Klein–Gordon levels of a pion bound to a uniformly charged Au nucleus, from both sides

In the continuum in three dimensions (ħ = c = 1, unit mass), (E − V)²ψ = (1 − ∇²)ψ with V = −0.577(3 − r²/25)/10 for r < 5 and −0.577/r beyond. This models a fixed nucleus with Z = 79, with rounded parameters and no other forces, and mc² is taken as 139.6 MeV. Bound the lowest positive E for ℓ = 0, ℓ = 1 and ℓ = 2. Errors are relative to the binding energy 1 − E.

Bounds are rounded outwards (lower ones down, upper ones up). Errors come from the printed numbers.

In each sector, and for any φ(r), completing a square gives 1 − ∇² ≥ M = 1 + φ′ + (2ℓ + 2)φ/r − φ². A solution needs (E − V)² ≥ M somewhere, and V ≤ 0, so E ≥ inf L with L = V + √M. From above, a trial energy E < 1 is at or above the level once ⟨(E − V)²⟩ ≥ 1 + ⟨p²⟩ in some state, so any reduced radial function u gives E ≤ ⟨V⟩ + √(1 + ⟨p²⟩ − ⟨V²⟩ + ⟨V⟩²). From a simple start, and with coefficients from convex optimization, each step adds the term that does best and can be rounded and proved in interval arithmetic, with near ties going to the shorter formula. A few of the others, picked by rank, are compared with it, using unrounded and uncertified optima. The tables give L at a few radii, the lower bound's error, and the time to round and prove it. Errors are measured from the middle of a validated node count's interval.

Take ℓ = 0. A point nucleus gives no bound, since 0.577 > 0.5.
1. With φ = 0.3, M = 0.6/r + 0.91 and L ≥ 0.8933, tightest at r ≈ 4.0.
2. Adding r/(100 + r²) removes 89% of the error. That gain would be 88% as large with r e^(−0.1r) and 27% with r e^(−0.2r). The constant drops out. With φ = 7r/(100 + r²), M = 1 + 21/(100 + r²) − 63r²/(100 + r²)² and L ≥ 0.9155, tightest at r ≈ 4.1 and 9.6.
A node count gives 0.9181434 < E < 0.9181435.
step | L(1) | L(2.7) | L(4.7) | L(7.6) | L(10) | error | time
1 | 1.0580 | 0.9078 | 0.8965 | 0.9185 | 0.9272 | 30% | 20 ms
2 | 0.9254 | 0.9188 | 0.9165 | 0.9175 | 0.9157 | 3.2% | 40 ms
u = r e^(−0.26r) has ⟨p²⟩ = 0.0676, ⟨V⟩ ≈ −0.11092 and ⟨V²⟩ ≈ 0.01388, so the root is about 1.03248 and E ≤ 0.9216 (4.2%). u = r e^(−0.39√(r² + 25)) has ⟨p²⟩ ≈ 0.0714946, ⟨V⟩ ≈ −0.1163419 and ⟨V²⟩ ≈ 0.0147636, so the root is about 1.0345368 and E ≤ 0.918195 (0.063%). The Schrödinger level, near 0.91933 with its rest mass, is too high by about 1.4%.

Take ℓ = 1. As V ≥ −0.577/r, N = ½ + √(2.25 − 0.332929) ≈ 1.88458 gives E ≥ N/√(N² + 0.332929) ≥ 0.9561 (11%).
1. With φ = 0.292, M = 1.168/r + 0.914736 and L ≥ 0.9561, tightest at r ≈ 4.9 and ∞.
2. Adding r e^(−r) removes 66% of the error. That gain would be 69% as large with e^(−0.5r). With φ = 0.276 − 0.55r e^(−r), M = 1.104/r + 0.923824 − 2.75e^(−r) + 0.8536r e^(−r) − 0.3025r²e^(−2r) and L ≥ 0.9589, tightest at r ≈ 4.9 and 7.3.
3. Adding e^(−r) removes 38% of the error. That gain would be 98% as large with r e^(−0.5r). With φ = 0.273 − 1.1r e^(−r) + 1.5e^(−r), M = 1.092/r + 0.925471 + 6e^(−r)/r − 7.819e^(−r) + 1.7006r e^(−r) − 2.25e^(−2r) + 3.3r e^(−2r) − 1.21r²e^(−2r) and L ≥ 0.95945, tightest at r ≈ 4.8 and 8.2.
A node count gives 0.9603286 < E < 0.9603287.
step | L(3) | L(5.3) | L(8.6) | L(13) | L(20) | error | time
1 | 0.9896 | 0.9565 | 0.9579 | 0.9579 | 0.9576 | 11% | 20 ms
2 | 0.9771 | 0.9592 | 0.9591 | 0.9600 | 0.9606 | 3.6% | 70 ms
3 | 0.96380 | 0.96008 | 0.95947 | 0.96036 | 0.96114 | 2.2% | 0.1 s
u = r² e^(−0.26r) has ⟨p²⟩ = 0.0676, ⟨V⟩ ≈ −0.072029 and ⟨V²⟩ ≈ 0.006222, so the root is about 1.032747 and E ≤ 0.96072 (0.99%). u = r^2.38 e^(−0.31r) has ⟨p²⟩ ≈ 0.0685140, ⟨V⟩ ≈ −0.0728862 and ⟨V²⟩ ≈ 0.0062416, so the root is about 1.0332400 and E ≤ 0.960354 (0.064%).

Take ℓ = 2. As V ≥ −0.577/r, N = ½ + √(6.25 − 0.332929) ≈ 2.93250 gives E ≥ N/√(N² + 0.332929) ≥ 0.981187 (0.24%).
1. With φ = 0.2, M = 1.2/r + 0.96 and L ≥ 0.9797, tightest at r = ∞.
2. Adding r/(1 + r²) removes 97% of the error. That gain would be 99.6% as large with 1/(1 + r). With φ = 0.193 + 0.069r/(1 + r²), M = 1.158/r + 0.962751 + 0.483/(1 + r²) − 0.026634r/(1 + r²) − 0.142761r²/(1 + r²)² and L ≥ 0.981185, tightest at r ≈ 18.
A node count gives 0.98123213 < E < 0.98123214.
step | L(6) | L(11) | L(17) | L(25) | L(40) | error | time
1 | 0.9809 | 0.9815 | 0.9812 | 0.9809 | 0.9806 | 8.2% | 20 ms
2 | 0.981206 | 0.981190 | 0.981186 | 0.981187 | 0.981189 | 0.25% | 80 ms
u = r³ e^(−0.2r) has ⟨p²⟩ = 1/25 = 0.04, ⟨V⟩ ≈ −0.0384225 and ⟨V²⟩ ≈ 0.0017603, so the root is about 1.0196646 and E ≤ 0.981243 (0.058%). u = r^3.02 e^(−0.197r) has ⟨p²⟩ ≈ 0.03829701, ⟨V⟩ ≈ −0.03760091 and ⟨V²⟩ ≈ 0.00168467, so the root is about 1.01883569 and E ≤ 0.9812348 (0.014%).

Without the node counts, the best bounds above put the steps from one of these levels to the next between 5.75 and 6.27 MeV, and between 2.90 and 3.05 MeV.